12 repelling beads joined by 11 springs into a star with arms of 1, 2, 2, 2 and 4 springs

Classical beads a to l move in three dimensions. Each of the springs ab, bc, cd, ce, cg, ci, ef, gh, ij, jk, kl has the energy r²/2, and each of the 66 pairs of beads adds 1/r, r being their distance. Springs can cross. Enclose the lowest energy E₀.

Bounds are rounded outwards (lower ones down, upper ones up), the best c down, and energies in other dimensions up. Unless stated otherwise, gaps come from the printed bounds.

For any w > 0, 1/r ≥ m(w) − wr²/2 with m = (3/2)w^(1/3), and equality at w = 1/r³. Giving each pair a weight w leaves Σ m(w) plus a quadratic form in the positions, with the matrix Ω = L − L(w), where L is the springs' graph Laplacian and L(w) that of the weights. So Ω ⪰ 0 proves E₀ ≥ Σ m(w).

Equal weights. The degrees are 1, 2, 5, 1, 2, 1, 2, 1, 2, 2, 2, 1, and det(λ − L) = λ(λ − 1)(λ − 2)(λ² − 3λ + 1)²(λ⁵ − 13λ⁴ + 56λ³ − 94λ² + 52λ − 6). Its lowest nonzero root, 0.1549, must cover the eigenvalue 12w of L(w), so w = 0.0129 (rounded down) and E₀ ≥ 23.21.

Paths. There are 11, 16, 18, 11, 7, 3 pairs at graph distances D = 1, 2, 3, 4, 5, 6. Try w = c/D³. By Cauchy–Schwarz a pair's r² is at most D times the sum of r² along a shortest path, so it loads each spring there by c/D², shared equally among such paths. The loads, divided by c, are
ci: 1 + 5/4 + 8/9 + 8/16 + 7/25 + 3/36 = 4.0022
bc ce cg: 1 + 5/4 + 7/9 + 4/16 + 2/25 + 1/36 = 3.3856
ij: 1 + 2/4 + 6/9 + 8/16 + 7/25 + 3/36 = 3.03
cd: 1 + 4/4 + 4/9 + 1/16 + 1/25 = 2.5469
jk: 1 + 2/4 + 2/9 + 5/16 + 7/25 + 3/36 = 2.3981
ab ef gh: 1 + 1/4 + 4/9 + 3/16 + 1/25 + 1/36 = 1.9497
kl: 1 + 1/4 + 1/9 + 1/16 + 4/25 + 3/36 = 1.6669
Loads up to 1 keep Ω ⪰ 0, so c ≈ 0.2499. The unrounded c gives m ≈ 0.9448, 0.4724, 0.3149, 0.2362, 0.1890, 0.1575 and E₀ ≥ 28.01. Testing Ω directly allows c = 0.3609, for 31.66.

Free weights. E is convex in the Gram matrix of the beads, so its minimum in 11 dimensions is easy to find, and its unrounded distances give the best w, here rounded down.
pairs | D | r | w | m | r in 3D
ab ef gh | 1 | 1.222 | 0.548 | 1.2275 | 1.22
bc ce cg | 1 | 1.615 | 0.237 | 0.9283 | 1.59–1.64
cd | 1 | 1.318 | 0.436 | 1.1374 | 1.29
ci | 1 | 1.785 | 0.175 | 0.8390 | 1.80
ij | 1 | 1.492 | 0.301 | 1.0053 | 1.49
jk | 1 | 1.338 | 0.417 | 1.1206 | 1.34
kl | 1 | 1.153 | 0.652 | 1.3007 | 1.15
ac cf ch | 2 | 2.836 | 0.0438 | 0.5287 | 2.82–2.86
bd de dg | 2 | 2.247 | 0.0881 | 0.6674 | 1.98–2.88
be bg eg | 2 | 2.536 | 0.0612 | 0.5911 | 2.36–2.73
bi ei gi | 2 | 2.806 | 0.0452 | 0.5343 | 2.62–3.01
cj | 2 | 3.277 | 0.0284 | 0.4576 | 3.30
di | 2 | 2.370 | 0.0751 | 0.6329 | 2.10
ik | 2 | 2.830 | 0.0441 | 0.5300 | 2.83
jl | 2 | 2.492 | 0.0646 | 0.6019 | 2.49
ad df dh | 3 | 3.306 | 0.0276 | 0.4533 | 3.00–4.10
ae ag bf bh eh fg | 3 | 3.572 | 0.0219 | 0.4197 | 3.34–3.80
ai fi hi | 3 | 3.873 | 0.0172 | 0.3872 | 3.64–4.12
bj ej gj | 3 | 4.146 | 0.014 | 0.3615 | 3.94–4.39
ck | 3 | 4.615 | 0.0101 | 0.3242 | 4.64
dj | 3 | 3.695 | 0.0198 | 0.4058 | 3.38
il | 3 | 3.984 | 0.0158 | 0.3764 | 3.99
af ah fh | 4 | 4.442 | 0.0114 | 0.3376 | 4.15–4.74
aj fj hj | 4 | 5.073 | 0.00765 | 0.2956 | 4.78–5.39
bk ek gk | 4 | 5.416 | 0.00629 | 0.2769 | 5.21–5.67
cl | 4 | 5.768 | 0.00521 | 0.2600 | 5.79
dk | 4 | 4.964 | 0.00817 | 0.3021 | 4.64
ak fk hk | 5 | 6.258 | 0.00408 | 0.2397 | 5.94–6.61
bl el gl | 5 | 6.532 | 0.00358 | 0.2295 | 6.32–6.79
dl | 5 | 6.080 | 0.00444 | 0.2465 | 5.75
al fl hl | 6 | 7.322 | 0.00254 | 0.2047 | 6.99–7.69
Ω has the diagonal 0.283, 0.892, 3.503, 0.109, 0.892, 0.283, 0.892, 0.283, 1.202, 1.104, 0.838, 0.24, and exact elimination finds only the positive pivots 0.283, 0.169, 0.647, 0.002, 0.616, 0.001, 0.541, 0.0009, 0.252, 0.163, 0.009. So E₀ ≥ 33.84. Weights of 14 digits (0.01 s) give 33.86, and with the best of 150 descents in 3D,
33.86 ≤ E₀ ≤ 34.03.

Relative to the upper bound, the gap is 32% with equal weights, 18% with paths, 7.0% with the best c and 0.50% with free weights. The relaxed optimum spans 4 dimensions (numerically), with Σx² = 64.3, 13.1, 13.1, 2.69 along its principal axes. The trial has Σx² = 67.4, 15.0, 12.2. Of the gap, from unrounded values, 0.5% is the quadratic form Ω, and the tangents lose 99.5%, led by the rows of bd (40.9%), ad (19.3%) and ae (5.9%). The best energies found in 1D (41.21) and in 2D (34.57) obey the same bound.